Frustrating spins 1/2 on a 10-site fragment of the face-centred cubic lattice

All 10 sites have spin s = 1/2. H = Σ J Sᵢ·Sⱼ over 20 bonds:
J = 3 on 1–4, 3–4, 3–7, 4–5, 4–8, 6–7, 7–8, 7–10
J = 1 on 1–2, 2–5, 6–9, 9–10
J = x on 1–3, 1–5, 3–6, 3–8, 4–7, 5–8, 6–10, 8–10
As x rises from 0, bound the first point x* at which the ground state's total spin changes.

Bounds are rounded outwards (lower ones down, upper ones up), and the intercepts and slopes of the states' lines are rounded up. Percentages come from the printed bounds.

Write H = A + xB. For x ≤ 0, Lieb–Mattis applies to the sublattices {1,3,5,6,8,10} and {2,4,7,9}, of spins 6×1/2 = 3 and 4×1/2 = 2, so S = 1. Let E be the lowest energy with S = 1, and F that of the other 5 sectors. Certified diagonalization (<0.1 s) gives, at x = 0:
S | multiplets | energy ≥ | slope ⟨B⟩ ≤
0 | 42 | −9.402 | 1.141
1 | 90 | −10.588 | 1.759
2 | 75 | −9.380 | 1.849
3 | 35 | −8.013 | 1.853
4 | 9 | −1.385 | 1.929
The one sector left out has energy ≥ 6.999.

Split B into solvable pieces, with S(…) summing spins:
  0.5 S₃·S(1,6,8) ≥ −0.5×(1/2)×(3/2 + 1) = −0.625; likewise S₈·S(3,5,10)
  0.5 S₁·S(3,5) ≥ −0.5×(1/2)×(1 + 1) = −0.5; likewise S₅·S(1,8), S₆·S(3,10) and S₁₀·S(6,8)
  S₄·S₇ ≥ −(1/2)×(1/2 + 1) = −0.75
Pairs in several pieces get their full J: 2×0.5 = 1 on 1–3, 1–5, 3–8 (and pairs equivalent by symmetry). So B ≥ −2×0.625 − 4×0.5 − 0.75 = −4. By Weyl, F ≥ −9.402 − 4x while E's state at x = 0 gives E ≤ −10.587 + 1.759x, so x* ≥ 1.185/5.759 ≥ 0.205.

E and F are concave, so they lie above their chords and below their states' lines ⟨A⟩ + x⟨B⟩. The spin holds while one of E's lines is under F's chords, and has changed once one of F's lines is under E's chords. A coarse scan first finds the spin changed at x = 1.5, so start there.
x = 1.5: E ≥ −8.378 with line −7.559 − 0.545x, and F ≥ −9.18 (S = 0) with line −7.774 − 0.936x.
  −10.587 + 1.759x minus F's chord is −1.185 at 0 and 1.2315 at 1.5, so x* ≥ 1.5×1.185/2.4165 ≥ 0.73.
  −7.774 − 0.936x minus E's chord is 2.814 at 0 and −0.8 at 1.5, so x* ≤ 1.5×2.814/3.614 ≤ 1.17.
x = 1: E ≥ −8.904 with line −10.479 + 1.576x, and F ≥ −8.756 (S = 0) with line −7.979 − 0.775x.
  [0, 1] is safe: at worst, at 1, −8.903 < −8.756.
  −10.479 + 1.576x minus F's chord is −0.147 at 1 and 1.065 at 1.5, so x* ≥ 1 + 0.5×0.147/1.212 ≥ 1.060.
  −7.979 − 0.775x minus E's chord is 0.15 at 1 and −0.7635 at 1.5, so x* ≤ 1 + 0.5×0.15/0.9135 ≤ 1.083.
x = 1.09: E ≥ −8.7633 with line −10.4465 + 1.5443x, and F ≥ −8.8263 (S = 0) with line −7.9563 − 0.798x.
  −10.4465 + 1.5443x minus F's chord is −0.1462 at 1 and 0.063087 at 1.09, so x* ≥ 1 + 0.09×0.1462/0.209287 ≥ 1.0628.
  −7.9563 − 0.798x minus E's chord is 0.1497 at 1 and −0.06282 at 1.09, so x* ≤ 1 + 0.09×0.1497/0.21252 ≤ 1.0634.

So 1.0628 ≤ x* ≤ 1.0634. The width is 0.056% of the lower end, and Weyl's bound reached 19% of that end. To first order in x, S = 0 would cross at (−9.402 + 10.588)/(1.759 − 1.141) ≈ 1.92. Classical spins start to cant near 1.00. Further diagonalization finds a ground state with S = 0 at x = 1.07, 1.5, 2, 3, 5 and 10.